Casimir bounds for Ni₁₆ as a triangulated polyhedron with 16 vertices

All 16 sites are Ni²⁺ (s = 1). H = Σ J Sᵢ·Sⱼ over 42 bonds (model values, cm⁻¹):
J = 8 on 1–2, 1–4, 2–3, 2–4, 3–4, 5–15, 6–9, 6–10, 6–15, 7–9, 8–9, 8–15, 8–16, 11–12, 11–14, 12–13, 12–14, 13–14
J = 4 on the path 4–5–…–8, 1–7, 2–5, 2–6, 2–7, 3–5, 4–7, 4–8, 5–8, 9–10, 9–12, 9–16, 10–11, 10–12, 10–14, 10–15, 12–16, 13–16, 14–15, 14–16, 15–16
Bound E₀, the lowest of its 4.3×10⁷ energies, by splitting H into solvable pieces.

Bounds are rounded outwards (lower ones down, upper ones up). Gaps, the slack and its shares come from the printed numbers.

If H is a sum of pieces, E₀ is at least the sum of their lowest eigenvalues. S(A) sums the spins on the sites A, so S(A)² = Σ s(s+1) + 2Σ Sᵢ·Sⱼ. Two such spins of sizes a and b, coupled to c (written a ⊗ b → c), have S(A)·S(B) = [c(c+1) − a(a+1) − b(b+1)]/2. Images are under the 8 symmetries generated by (1 3)(5 7)(9 15)(12 14), (2 4)(6 8)(10 16)(11 13) and (1 13 3 11)(2 12 4 14)(5 10 7 16)(6 9 8 15).

Minimizing each bond, E₀ ≥ −18×8×1×(1 + 1) − 24×4×1×(1 + 1) = −480. That would need S₂·S(1,3…7) = −6×2 = −12, below its minimum −7.

A star is a site with some of its neighbours. A linear program shares the couplings among stars:
  2 S₆·S(2,5,9,10,15) ≥ −2×1×(5 + 1) = −12 [8 images]
  2 S₂·S(1,3,4,5) ≥ −2×1×(4 + 1) = −10 [8 images]
  4 S₁·S(2,4,7) ≥ −4×1×(3 + 1) = −16; likewise S₃·S(2,4,5), S₁₁·S(10,12,14) and S₁₃·S(12,14,16)
  2 S₅·S(2,8,15) ≥ −2×1×(3 + 1) = −8 [8 images]
Pairs in several pieces get their full J: 4 + 2×2 = 8 on 1–2; 4×2 = 8 on 2–4, 5–15, 6–9; 2×2 = 4 on 2–5, 2–6, 5–6 (and pairs equivalent by symmetry). So E₀ ≥ −8×12 − 8×10 − 4×16 − 8×8 = −304. No weights do better: ⟨Sᵢ·Sⱼ⟩ = −1.5 on 1–2; −1 on 1–7, 2–4, 2–5, 2–6, 5–6, 6–9; −2 on 5–15 (and images) obeys all such inequalities at this energy. But it makes S(1,2,4,7)² = 8 + 2×(−2×1.5 − 4×1) = −6, below its minimum 0.

Adding triangles and tetrahedra:
  2 S(1,2,4,7)² ≥ 0; likewise S(2,3,4,5)², S(10,11,12,14)² and S(12,13,14,16)²
  4 S₂·S(1,3,6) ≥ −4×1×(3 + 1) = −16; likewise S₄·S(1,3,8), S₁₂·S(9,11,13) and S₁₄·S(11,13,15)
  2 S(5,6,15)² ≥ 0 [8 images]
Pairs in several pieces get their full J: 2×4 = 8 on 1–2, 2–4, 5–15, 6–9 (and pairs equivalent by symmetry). Subtract the squares' s(s+1) terms, 80×2 = 160. So E₀ ≥ −4×16 − 160 = −224. Bicliques such as S(2,4)·S(1,3,5,7) gain nothing.

Any state's mean energy bounds E₀ from above. A collinear state with 2, 4, 9, 10, 11, 13, 15, 16 down frustrates 14 bonds and gives −16×8 − 12×4 + 12×4 + 2×8 = −112. In a coupled state Sᵢ acts as gᵢS(A) (projection theorem), with g = 1 at first. Joining A to B adds the energy K times the product S(A)·S(B), where K = Σ J gᵢgⱼ over the bonds between them:
  Align S(1,7) to 2: g = 1/2, inner bonds 4×1 = 4.
  Align S(2,4) to 2: g = 1/2, inner bonds 8×1 = 8.
  Align S(3,5) to 2: g = 1/2, inner bonds 4×1 = 4.
  Align S(9,10,15) to 3: g = 1/3, inner bonds 2×4×1 = 8.
  Align S(11,13) to 2: g = 1/2.
  Align S(12,14) to 2: g = 1/2, inner bonds 8×1 = 8.
  S₆ with S(9,10,15), 1 ⊗ 3 → 2: product (6 − 2 − 12)/2 = −4, K = 3×8×(1/3) = 8, energy −32; g scales by (2 − 4)/6 = −1/3 and 4/3.
  S(6,9,10,15) with S₁₆, 2 ⊗ 1 → 3: product (12 − 6 − 2)/2 = 2, K = 2×4×(4/9) = 32/9, energy 64/9; g scales by (6 + 2)/12 = 2/3 and 1/3.
  S(6,9,10,15,16) with S₈, 3 ⊗ 1 → 2: product (6 − 12 − 2)/2 = −4, K = 2×8×(8/27) + 8×(1/3) = 200/27, energy −800/27; g scales by (12 − 4)/6 = 4/3 and −1/3.
  S(6,8,9,10,15,16) with S(11,13), 2 ⊗ 2 → 4: product (20 − 6 − 6)/2 = 4, K = 4×(32/81)×(1/2) + 4×(4/9)×(1/2) = 136/81, energy 544/81; g scales by 1/2 and 1/2.
  S(6,8,9,10,11,13,15,16) with S(12,14), 4 ⊗ 2 → 2: product (6 − 20 − 6)/2 = −10, K = 4×4×(16/81)×(1/2) + 4×8×(1/4)×(1/2) + 2×4×(2/9)×(1/2) = 524/81, energy −5240/81; g scales by (20 − 10)/6 = 5/3 and −2/3.
  S(2,4) with S(6,8…16), 2 ⊗ 2 → 4: product (20 − 6 − 6)/2 = 4, K = 4×(−20/81)×(1/2) + 4×(−5/18)×(1/2) = −85/81, energy −340/81; g scales by 1/2 and 1/2.
  S(2,4,6,8…16) with S(3,5), 4 ⊗ 2 → 2: product (6 − 20 − 6)/2 = −10, K = 2×8×(1/4)×(1/2) + 2×4×(1/4)×(1/2) + 4×(−10/81)×(1/2) + 4×(−5/36)×(1/2) + 8×(40/243)×(1/2) = 1523/486, energy −7615/243; g scales by (20 − 10)/6 = 5/3 and −2/3.
  S(1,7) with S(2…6,8…16), 2 ⊗ 2 → 0: product (0 − 6 − 6)/2 = −6, K = 2×8×(5/12)×(1/2) + 2×4×(5/12)×(1/2) + 4×(−50/243)×(1/2) + 4×(−25/108)×(1/2) + 8×(200/729)×(1/2) = 7615/1458, energy −7615/243.
So E₀ ≤ 2×4 + 3×8 − 32 + 64/9 − 800/27 + 544/81 − 5240/81 − 340/81 − 2×7615/243 < −147.36, with S = 0.

method | certified E₀ | relative gap to −160.85
42 bonds | ≥ −480.00 | 198%
+ 700 stars | ≥ −304.00 | 89%
+ 36 triangles and tetrahedra | ≥ −224.00 | 39%
+ 109 bicliques | ≥ −224.00 | 39%
+ mixtures of S(A)², S(B)², S(A)·S(B) on pairs, ≤ 6 connected sites, stars or bicliques (0.6 s) | ≥ −182.34 | 13%
SDP, ⟨O†O⟩ ≥ 0 for O linear in the spins (26 moments, <0.1 s) | ≥ −234.41 | 46%
SDP, O quadratic (1112 moments, 2 s) | ≥ −165.58 | 2.9%
collinear | ≤ −112.00 | 30%
coupled | ≤ −147.36 | 8.4%
matrix-product state (80 multiplets kept, S = 1, 3 s) | ≤ −160.85 | 0

Uncertified ⟨Sᵢ·Sⱼ⟩, averaged over images, in the matrix-product state (coupled state in brackets): −1.359 (−1.250) on 1–2, 0.499 (0.920) on 1–7, 0.973 (1.000) on 2–4, −0.716 (−1.150) on 2–5, −0.706 (−0.756) on 2–6, 0.145 (0.800) on 5–6, −1.342 (−1.078) on 5–15, −0.777 (−1.259) on 6–9. The last split's slack, −160.85 + 224 = 63.15, divides among its pieces by how far their means in that state (from unrounded correlations) exceed their minima:
piece | mean | minimum | share with images
2 S(5,6,15)² | 4.1 | 0 | 52%
2 S(1,2,4,7)² | 5.3 | 0 | 34%
4 S₂·S(1,3,6) | −13.7 | −16 | 15%
Rounding makes the shares total 101%.